# A lower bound from sets of anticommuting Pauli strings: one C–H σ bond and two lone pairs of N-methylformamide with its C1–N–C3–O dihedral at 90°

N-methylformamide (C₂H₅NO, SMILES CNC=O, with its heavy atoms numbered from the left), turned about its N–C3 bond so that the dihedral C1–N–C3–O is 90° (from 180°). Bond lengths in Å: C3–H9 1.11. We keep 6 electrons in 4 localized RHF/6-31G* orbitals, and freeze the other 26. Filled in the mean field: 1 = σ(C3–H9), 2 = p(O), 3 = p(N). Empty: 4 = σ*(C3–H9). Only the repulsion integrals that round to at least 30 millihartree in size are kept, and the mean field of the others is included in h.

H = Σ h_pq E_pq + ½ Σ (pq|rs) (E_pq E_rs − δ_qr E_ps), where E_pq = a†_p↑ a_q↑ + a†_p↓ a_q↓. It is defined by these rounded integrals, in units of 5 millihartree, with h_pq = h_qp and (pq|rs) = (qp|rs) = (rs|pq). Any others are zero.
h11 = −526, h22 = −470, h33 = −427, h44 = −349, h12 = −15, h13 = −13, h14 = −37, h23 = −6, h24 = −1, h34 = 8
(11|11) = 142, (11|22) = 61, (11|33) = 58, (11|44) = 128, (22|22) = 151, (22|33) = 48, (22|44) = 65, (33|33) = 128, (33|44) = 59, (44|44) = 126
(14|14) = 31
(11|24) = 8, (22|14) = 11, (22|24) = −14, (33|14) = 8, (33|34) = −8, (44|24) = 7

Proved bounds are rounded outwards, and the gaps between them come from the printed numbers. Means, estimates and other approximate numbers below are rounded one at a time, so a list of them can miss its exact total in the last digit, and one that shows as zero may just be small. The bounds and gains that are used to compare choices come from unrounded coefficients, so a proof with rounded ones can differ from them. Choices that are combined are tuned again together, so their gains do not simply add.

The aim is to bound the lowest energy E with three up and three down electrons from below, mainly by using which terms of H anticommute.

## Pauli strings

Give each spin orbital a qubit, and write a string as its 4 up qubits, a dot and its 4 down qubits. The Jordan–Wigner mapping turns an occupation into (1 − Z)/2, and a hop a†_p a_q + a†_q a_p into (XZ…ZX + YZ…ZY)/2, running from p to q. With fixed numbers of up and down electrons, exchanging X and Y in a half that has an even number of each, as all of ours do, leaves a string's mean unchanged, and so does exchanging the two halves, in a ground state that is even or odd under reversing all spins. So we may add up the coefficients of such equivalent strings, and later use whichever of them is convenient. Then E is the mean, in that ground state, of
−1231.75 + 223.5 ZIII·IIII + 220.5 IZII·IIII + 198 IIZI·IIII + 49.5 IIIZ·IIII + 30.5 ZZII·IIII + 29 ZIZI·IIII + 48.5 ZIIZ·IIII + 35.5 ZIII·ZIII + 30.5 ZIII·IZII + 29 ZIII·IIZI + 64 ZIII·IIIZ + 24 IZZI·IIII + 32.5 IZIZ·IIII + 37.75 IZII·IZII + 24 IZII·IIZI + 32.5 IZII·IIIZ + 29.5 IIZZ·IIII + 32 IIZI·IIZI + 29.5 IIZI·IIIZ + 31.5 IIIZ·IIIZ − 30 XXII·IIII − 26 XZXI·IIII − 8 XZIX·IIII − 11 XIZX·IIII − 36 XZZX·IIII − 11 XZZX·IZII − 8 XZZX·IIZI − 12 IXXI·IIII + 7 IXZX·IIII − 8 ZXZX·IIII − 8 IXZX·ZIII + 14 IXZX·IZII − 7 IXZX·IIIZ + 8 IIXX·IIII + 8 IIXX·IIZI + 31 XZZX·XZZX

Each string P has P² = 1, so 1 ± P = (1 ± P)²/2 is a square. Bounding every string by itself gives E ≥ −1231.75 − 1464.75 = −2696.5.

## A trial state

H is small enough to diagonalize numerically, so we use the ground state and its energy to choose a short trial state, allowing up to nine configurations and 36 determinants in all. For an upper bound, mix these configurations, where |2220⟩ means a†_1↑ a†_1↓ a†_2↑ a†_2↓ a†_3↑ a†_3↓ acting on the vacuum, and so on:
φ1 = |2220⟩
φ2 = |0222⟩
The determinant |2220⟩ has the energy −2·526 − 2·470 − 2·427 + 142 + 151 + 128 + 4·61 + 4·58 + 4·48 = −1757. By the Slater–Condon rules, the lower triangle of ⟨φi|H + 1757|φj⟩ is
φ1: 0
φ2: 31, 358
Take ψ = 10 φ1 − φ2. Then ⟨ψ|H + 1757|ψ⟩ = −262 and ⟨ψ|ψ⟩ = 101, so E ≤ −1757 − 262/101 ≤ −1759.59.

## Using the numbers of electrons

A term c P wastes |c| + c ⟨P⟩, which we work out, like the later slacks and sums of squares, from unrounded means. In ψ, the strings with only Z waste about 710.0, and the others waste 226.9. But the numbers of electrons are fixed, so
M↑ = 2 + ZIII·IIII + IZII·IIII + IIZI·IIII + IIIZ·IIII
is zero. So we can add ½ (M B + B M) for any B, which is the product M B without the pairs of strings that anticommute. Each string in B adds its coefficient to all its products with a single Z, so it can reduce several of them at once. We can also subtract a product (1 ± P)(1 ± P′) of commuting strings, which is a square, and wastes little if one factor nearly vanishes in ψ. We let B have a constant, each single Z and each hop with a nonzero (pq|rr), and allow every product in which P and P′ are single Z, or are ZZ that share a Z. We expect good multiples to cancel the strings whose signs are wrong for ψ, and to leave large ones with the right sign, as the next step will need those. To find the multiples, we don't use ψ, but look ahead, and tune them for a high bound together with sets of anticommuting strings of any size, with a small penalty on the products. We keep those multiples throughout, though others may suit single strings or pairs better. With multiples that were tuned numerically, together with anticommuting sets, adding
M↑ (17.5 − 18.5 ZIII·IIII − 13.5 IZII·IIII − 10.5 IIZI·IIII − 19 IIIZ·IIII − 35.5 IIII·ZIII − 15 IIII·IZII − 12 IIII·IIZI − 17.5 IIII·IIIZ + 11 XZZX·IIII)
and subtracting
22.75(1 + IZII·IIII)(1 + IIII·IZII) + 20(1 + IIZI·IIII)(1 + IIII·IIZI) + 3(1 − IIIZ·IIII)(1 − IIII·IIIZ) + 11(1 + ZIIZ·IIII)(1 + ZIII·IIIZ)
leaves the constant −1315 and these strings.

| string | coefficient | mean in ψ |
| --- | --- | --- |
| ZIII·IIII | 133 | −0.98 |
| IZII·IIII | 135.5 | −1.00 |
| IIZI·IIII | 130.5 | −1.00 |
| ZZII·IIII | −1.5 | 0.98 |
| ZIII·IZII | −20 | 0.98 |
| ZIII·IIZI | −18.5 | 0.98 |
| IZII·IIZI | −3 | 1.00 |
| XXII·IIII | −30 | 0.00 |
| XZXI·IIII | −26 | 0.00 |
| XZIX·IIII | 3 | 0.00 |
| XZZX·IIII | −14 | 0.00 |
| XZZX·IZII | −11 | 0.00 |
| XZZX·IIZI | −8 | 0.00 |
| IXXI·IIII | −12 | 0.00 |
| IXZX·IIII | 7 | 0.00 |
| ZXZX·IIII | −8 | 0.00 |
| IXZX·ZIII | −8 | 0.00 |
| IXZX·IZII | 14 | 0.00 |
| IXZX·IIIZ | −7 | 0.00 |
| IIXX·IIII | 8 | 0.00 |
| IIXX·IIZI | 8 | 0.00 |
| XZZX·XZZX | 31 | −0.20 |

The products waste about 0.1. Now the strings with only Z waste about 3.4 and the others 188.9, and bounding each by itself gives E ≥ −1315 − 637 = −1952.

## Pairs of anticommuting strings

Two strings anticommute when the number of places at which they have different letters, neither of them I, is odd. If all the strings in A = Σ c P anticommute with each other, their cross terms cancel and A² = Σ c². So for any r ≥ √(Σ c²), r + A ≥ (r + A)²/2r ≥ 0, and the whole set costs r in place of Σ |c|. We take r to be that root, rounded up. A small term x that joins a large term z then adds only about x²/2z. So we expect a string whose mean is small to do best with a partner that is large and already has the right sign. A large string can be divided among several sets, and it is best divided in proportion to the sizes of its partners.

Searching numerically through the 147 inequivalent pairs for the best bound, and then dropping any that add little, gives these.

| set | r | slack in ψ |
| --- | --- | --- |
| 9.2 ZIII·IIII − 4.1 XXII·IIII | 10.08 | 1.06 |
| 36.7 IZII·IIII − 16.4 XXII·IIII | 40.2 | 3.50 |
| −18.5 ZIII·IIZI − 8.2 XXII·IIII | 20.24 | 2.11 |
| −3 IZII·IIZI − 1.3 XXII·IIII | 3.27 | 0.27 |
| 62.9 IIZI·IIII − 26 XZXI·IIII | 68.07 | 5.17 |
| 31.4 ZIII·IIII − 14 XZZX·IIII | 34.38 | 3.60 |
| 24.7 ZIII·IIII − 11 XZZX·IZII | 27.04 | 2.83 |
| 18 ZIII·IIII − 8 XZZX·IIZI | 19.7 | 2.06 |
| 29 IIZI·IIII − 12 IXXI·IIII | 31.39 | 2.39 |
| 15.7 IZII·IIII + 7 IYZY·IIII | 17.19 | 1.49 |
| 18 IZII·IIII − 8 ZXZX·IIII | 19.7 | 1.70 |
| 18 IZII·IIII − 8 IYZY·ZIII | 19.7 | 1.70 |
| 31.4 IZII·IIII + 14 IYZY·IZII | 34.38 | 2.98 |
| 15.7 IZII·IIII − 7 IYZY·IIIZ | 17.19 | 1.49 |
| 19.3 IIZI·IIII + 8 IIYY·IIII | 20.9 | 1.60 |
| 19.3 IIZI·IIII + 8 IIYY·IIZI | 20.9 | 1.60 |
| 49.7 ZIII·IIII + 22.1 XZZX·XZZX | 54.4 | 1.31 |
| −20 ZIII·IZII + 8.9 XZZX·YZZY | 21.9 | 0.53 |

That leaves, outside any set,
−1.5 ZZII·IIII + 3 XZIX·IIII
whose sizes add up to 4.5, with a slack of about 3.03 in ψ.
Hence E ≥ −1315 − 10.08 − 40.2 − 20.24 − 3.27 − 68.07 − 34.38 − 27.04 − 19.7 − 31.39 − 17.19 − 19.7 − 19.7 − 34.38 − 17.19 − 20.9 − 20.9 − 54.4 − 21.9 − 4.5 = −1800.13.

## Larger sets

The same square shows that the means of anticommuting strings obey the uncertainty relation Σ ⟨P⟩² ≤ 1. The bound above, with its best shares, would be reached if each string had the mean −c/r of its set, or ±1 outside any set. A larger set can help only if those means break the relation. Repeat the numerical search, with sets of any size. Its result includes 13 larger sets. The table has the three with the largest r, and for comparison four random sets, cut to their three largest strings. The last column is what each would add alone to the pairs' bound (computed, not proved).

| source | strings | means that reach the bound | their sum of squares | the same sum in ψ | gain |
| --- | --- | --- | --- | --- | --- |
| the search | IIZI·IIII, XZXI·IIII, IXXI·IIII, IIYY·IIZI | −0.92, 0.38, 0.38, −0.38 | 1.29 | 1.00 | 5.4 |
| the search | IIZI·IIII, XZXI·IIII, IXXI·IIII, IIYY·IIII | −0.92, 0.38, 0.38, −0.38 | 1.29 | 1.00 | 5.4 |
| the search | ZIII·IIII, XXII·IIII, XZXI·IIII, XZZX·XZZX | −0.91, 0.41, 0.38, −0.41 | 1.31 | 1.00 | 8.3 |
| random | ZZII·IIII, IXZX·ZIII, YZZY·XZZX | 1.00, 0.41, −0.41 | 1.33 | 1.00 | 0.3 |
| random | ZIII·IIZI, XZXI·IIII, XZZX·XZZX | 0.91, 0.38, −0.41 | 1.15 | 1.00 | 1.4 |
| random | XZZX·IZII, IXZX·IZII, IIII·IXXI | 0.41, −0.41, 0.38 | 0.48 | 0.00 | 0.0 |
| random | XZZX·IZII, IXZX·IIIZ, IIII·IXZX | 0.41, 0.41, −0.41 | 0.50 | 0.00 | 0.0 |

In full, that search gives these sets.

| set | r | slack in ψ |
| --- | --- | --- |
| 6.7 ZIII·IIII − 0.7 XXII·IIII + 3 XZIX·IIII | 7.38 | 0.81 |
| 32.2 ZIII·IIII − 3.4 XXII·IIII − 3.1 XZXI·IIII − 14 XZZX·IIII | 35.42 | 3.86 |
| 25.3 ZIII·IIII − 2.7 XXII·IIII − 2.5 XZXI·IIII − 11 XZZX·IZII | 27.84 | 3.04 |
| 18.4 ZIII·IIII − 2 XXII·IIII − 1.8 XZXI·IIII − 8 XZZX·IIZI | 20.25 | 2.21 |
| 25.1 IZII·IIII − 2.5 XXII·IIII − 1.3 IYYI·IIII + 7 IYZY·IIII | 26.21 | 1.11 |
| 28.3 IZII·IIII − 2.8 XXII·IIII − 8 ZXZX·IIII | 29.55 | 1.25 |
| 6.7 IZII·IIII − 0.7 XXII·IIII − 0.3 IYYI·IIII − 1.9 IYZY·ZIII | 7.01 | 0.31 |
| 50.3 IZII·IIII − 5.1 XXII·IIII − 2.6 IYYI·IIII + 14 IYZY·IZII | 52.53 | 2.23 |
| 25.1 IZII·IIII − 2.5 XXII·IIII − 1.3 IYYI·IIII − 7 IYZY·IIIZ | 26.21 | 1.11 |
| 65.2 IIZI·IIII − 5.8 XZXI·IIII − 3.2 IXXI·IIII + 8 IIYY·IIII | 66.03 | 0.83 |
| 65.3 IIZI·IIII − 5.9 XZXI·IIII − 3.3 IXXI·IIII + 8 IIYY·IIZI | 66.14 | 0.84 |
| 50.4 ZIII·IIII − 5.4 XXII·IIII − 4.9 XZXI·IIII + 21.9 XZZX·XZZX | 55.44 | 1.70 |
| −20 ZIII·IZII − 2.2 XXII·IIII − 2 XZXI·IIII − 6.1 ZIII·IXZX + 9.1 XZZX·YZZY | 23 | 1.59 |

That leaves, outside any set,
−1.5 ZZII·IIII − 18.5 ZIII·IIZI − 3 IZII·IIZI
whose sizes add up to 23, with a slack of about 0.40 in ψ.
Hence E ≥ −1315 − 7.38 − 35.42 − 27.84 − 20.25 − 26.21 − 29.55 − 7.01 − 52.53 − 26.21 − 66.03 − 66.14 − 55.44 − 23 − 23 = −1781.01.

## Result

So −1781.01 ≤ E ≤ −1759.59 is proved for this Hamiltonian. The window is 21.42 wide (about 107 millihartree). Diagonalizing in floating point gives E ≈ −1759.70, which isn't part of the proof.